The form factor and mean inverse square radius of a valence electron in Hellmann's pseudopotential, for l = 2

One particle moves in the 3D continuum with H = −½∇² + V, where V = −1/r + 3 exp(−r/2)/r. Its lowest state with angular momentum l = 2 is ψ, with energy E₀. Enclose the form factor F = ⟨sin(qr)/(qr)⟩ at q = 1/8 and the mean inverse square radius ⟨1/r²⟩, using trial functions that are r² exp(−κr) times a polynomial of n terms. Bounds are rounded outwards. Widths are taken from the printed bounds; other table entries, intermediate steps and diagnostics use unrounded values.

The bound τ is rounded up, except where it multiplies another number. The table's energies E and the margin after “within” are rounded up too.

The core term is positive, so V ≥ −1/r, and the second l = 2 level is at least that Coulomb problem's, β = −1/32.

Take the radial trial function φ = g = r² exp(−r/5). Averages over the density g²r² are [rᵏ exp(−μr)] = (8/3515625)(k + 6)!/(2/5 + μ)^(k + 7). Hφ = hg, with h = −2/(5r) − 1/50 + 3 exp(−r/2)/r. So E = [h] ≈ −2/75 − 1/50 + 0.001541469 ≈ −0.045125, and [h²] ≈ 8/9375 + 2/1875 + 1/2500 − 0.0002219716 − 6.165877×10⁻⁵ + 192/2100875 ≈ 0.00212776, which before rounding leaves the variance σ² ≈ 9.1477×10⁻⁵. By Temple and Eckart, φ's angle to ψ has tan θ ≤ τ = σ/(β − E) = 0.0095643/0.013875 ≈ 0.68932.

Expanding ⟨ψ|A|φ⟩ about either state shows that their means differ by at most τ(Δ + Δ_ψ), where Δ and Δ_ψ are the standard deviations of A in φ and ψ. For A = sin(r/8)/(r/8), φ has ⟨A⟩ ≈ 0.3911 and ⟨A²⟩ ≈ 0.24100, so Δ = 0.2967. The gap limits ψ's spread: Aψ's excited part has the energy ½⟨A′²⟩, so Δ_ψ² ≤ ⟨A′²⟩/(2(β − E)) ≤ 0.3752², as |A′| ≤ 1/16. So ⟨A⟩ ≤ 0.3911 + 0.6893×(0.2967 + 0.3752) ≈ 0.8543, and likewise ⟨A⟩ ≥ −0.0721.

For A = 1/r², Hardy's inequality for l = 2 gives A ≤ 8T/25. For l = 2, the kinetic energy T obeys T/2 − 1/r ≥ −1/9, so T ≤ 2(H + 1/9). The error δ = φ − ψ cos θ has ‖δ‖² ≤ τ²/(1 + τ²) = 0.3222 and, by Temple, ⟨δ|H − E₀|δ⟩ = E − E₀ ≤ σ²/(β − E) = 0.006593. So ⟨δ|T|δ⟩ ≤ 2(0.00659 + 0.322×0.06599) ≈ 0.0557. In φ, ⟨A⟩ = 2/375 ≈ 0.005333, and since √⟨A⟩ is a norm, cos θ √⟨A⟩ in ψ is within 0.134 of 0.07303. That gives [0.0000, 0.0630].

Each row takes the round κ with the least τ, in a range set by a numerical estimate of ⟨r⟩, with round coefficients up to n = 2 and Ritz vectors beyond, all evaluated in exact rationals. The times leave out the search:
n | κ | ms | E | σ | τ | F in φ | in ψ | ⟨1/r²⟩ in φ | in ψ
1 | 1/5 | 0.4 | −0.0451251 | 0.00956 | 0.690 | 0.3911 | [−0.073, 0.855] | 0.005333 | [0.0000, 0.0630]
2 | 3/8 | 0.8 | −0.0488952 | 0.00233 | 0.133 | 0.6474 | [0.577, 0.717] | 0.009832 | [0.0048, 0.0169]
3 | 3/8 | 2 | −0.0489983 | 0.00141 | 0.0797 | 0.6232 | [0.580, 0.666] | 0.009127 | [0.0060, 0.0130]
4 | 1/3 | 3 | −0.0490132 | 0.00126 | 0.0712 | 0.6191 | [0.580, 0.658] | 0.009106 | [0.0062, 0.0125]
6 | 2/5 | 5 | −0.0490145 | 0.000627 | 0.0354 | 0.6191 | [0.599, 0.639] | 0.009108 | [0.0076, 0.0108]
8 | 2/5 | 10 | −0.0490148 | 7.83×10⁻⁵ | 0.00441 | 0.6191 | [0.6166, 0.6215] | 0.009108 | [0.00891, 0.00930]
12 | 1/2 | 16 | −0.0490149 | 3.20×10⁻⁶ | 0.000180 | 0.61908 | [0.61898, 0.61918] | 0.009108 | [0.009100, 0.009117]

The last intervals are 0.032% and 0.19% of their middles wide. Finite differences (uncertified) give F = 0.6191 and ⟨1/r²⟩ = 0.009108, and the rest of the spectrum from −0.0282, so β keeps 85% of the gap. The worked φ's true tan θ is 0.48, against 0.69. For F, the true Δ_ψ is 0.210, against the last row's bound of 0.332.